Thermal correlation of the spin-½ anisotropic XY ferromagnet in a field on the comb at T = 6

The infinite comb has sites A and B in each cell (x). With a bare letter meaning cell 0, the bonds of type 1 are the translates of A–A(1); those of type 2 are the translates of A–B. Each site has Pauli matrices X, Y, Z, and H is the sum of −2 XᵢXⱼ − YᵢYⱼ over bonds of type 1, −(1/2) XᵢXⱼ − (1/4) YᵢYⱼ over bonds of type 2 and −2 Zᵢ over sites. Bound ⟨X₁X₂⟩, where spin 1 is on A and spin 2 is on A(1), in any equilibrium state at temperature T = 6 that has all of H's symmetries.

Bounds are rounded outwards (lower ones down, upper ones up), unless marked "about". Gaps come from the printed numbers.

In equilibrium no local operator a can lower the free energy, which gives the energy–entropy balance ⟨a†[H,a]⟩/T ≥ ⟨a†a⟩ ln(⟨a†a⟩/⟨aa†⟩). The right side is convex, and so at least its tangent (1 + t)⟨a†a⟩ − c⟨aa†⟩ whenever c ≥ eᵗ.

Number the nearby sites 3 = A(−1), 4 = B, 5 = A(2), 6 = B(1). Then [H, X₁] = 2iZ₁Y₂ + 2iZ₁Y₃ + (1/2)iZ₁Y₄ − 4iY₁ and [H, Z₁] = 4iY₁X₂ + 4iY₁X₃ − 2iX₁Y₂ − 2iX₁Y₃ + iY₁X₄ − (1/2)iX₁Y₄, and so on. Symmetry, with complex conjugation, reduces the averages needed below to m₁ = ⟨X₁X₂⟩, m₂ = ⟨Z₁⟩, m₃ = ⟨X₁X₄⟩, m₄ = ⟨Y₁Y₂⟩, m₅ = ⟨Y₁Y₄⟩, m₆ = ⟨Z₁Z₂⟩, m₇ = ⟨Y₂Y₃⟩, m₈ = ⟨Y₂Y₄⟩, m₉ = ⟨X₂X₃⟩ and m₁₀ = ⟨X₂X₄⟩. Each inequality is scaled to whole numbers.

For a lower bound:
a = −iY₂ has ⟨a†a⟩ = 1, ⟨aa†⟩ = 1 and ⟨a†[H,a]⟩ = 8m₁ + 4m₂ + m₃, and with t = 0, c = 1 gives 8m₁ + 4m₂ + m₃ ≥ 0.
a = X₂ − iY₂ has ⟨a†a⟩ = 2 + 2m₂, ⟨aa†⟩ = 2 − 2m₂ and ⟨a†[H,a]⟩ = 8 + 8m₁ + 8m₂ + m₃ + 4m₄ + (1/2)m₅, and with t = 1, c = 11/4 gives 34 + 16m₁ − 98m₂ + 2m₃ + 8m₄ + m₅ ≥ 0.
Added with weights 25, 1, these make 34 + 216m₁ + 2m₂ + 27m₃ + 8m₄ + m₅ ≥ 0. As no m exceeds 1 in size, m₁ ≥ −1/3.

For an upper bound:
a = −iY₂ − X₁Z₂ − iY₁ − Z₁X₂ has ⟨a†a⟩ = 4 + 4m₁ + 4m₄ − 4m₆, ⟨aa†⟩ = 4 − 4m₁ + 4m₄ + 4m₆ and ⟨a†[H,a]⟩ = 16 + 32m₁ + 4m₃ + 24m₄ + 2m₅ − 16m₆ + 8m₇ + 2m₈ + 16m₉ + 4m₁₀, and with t = 3/2, c = 9/2 gives 32 − 68m₁ + 2m₃ + 36m₄ + m₅ + 76m₆ + 4m₇ + m₈ + 8m₉ + 2m₁₀ ≥ 0.
a = −iY₂ − X₁Z₂ + iY₁ + Z₁X₂ has ⟨a†a⟩ = 4 + 4m₁ − 4m₄ + 4m₆, ⟨aa†⟩ = 4 − 4m₁ − 4m₄ − 4m₆ and ⟨a†[H,a]⟩ = 16 + 32m₁ + 32m₂ + 4m₃ − 8m₄ + 2m₅ + 16m₆ − 8m₇ − 2m₈ + 16m₉ + 4m₁₀, and with t = 2, c = 15/2 gives 62 − 110m₁ + 16m₂ + 2m₃ − 58m₄ + m₅ − 118m₆ − 4m₇ − m₈ + 8m₉ + 2m₁₀ ≥ 0.
Added with weights 8, 5, these make 566 − 1094m₁ + 80m₂ + 26m₃ − 2m₄ + 13m₅ + 18m₆ + 12m₇ + 3m₈ + 104m₉ + 26m₁₀ ≥ 0. As no m exceeds 1 in size, m₁ ≤ 425/547, about 0.777.

Imposing this for every a on k connected sites, at 12 equally spaced t up to ±1.375, with stationarity and positive density matrices on k + 1 sites, is a semidefinite program. Gaps are relative to a 14-site cluster's uncertified 0.29.
k | shapes of k sites | unknown averages | m₁ ≥ | m₁ ≤ | gap | time
1 | 2 | 8 | −0.281 | 1.000 | 442% | 0.1 s
2 | 2 | 26 | 0.102 | 0.547 | 153% | 0.3 s
3 | 2 | 134 | 0.206 | 0.407 | 69% | 3 s

At k = 3, the range is [−0.864, 0.864] without the balance inequalities, [0.201, 0.783] with only the negative t, [0.164, 0.408] with only the positive t, and [0.202, 0.418] with four t up to ±1.125. Leaving out stationarity gives [0.190, 0.419]. At other temperatures, with the t spaced to suit, it is [0.076, 0.089] at T = 24, [0.136, 0.191] at T = 12, [0.243, 0.697] at T = 3 and [0.247, 0.829] at T = 3/2.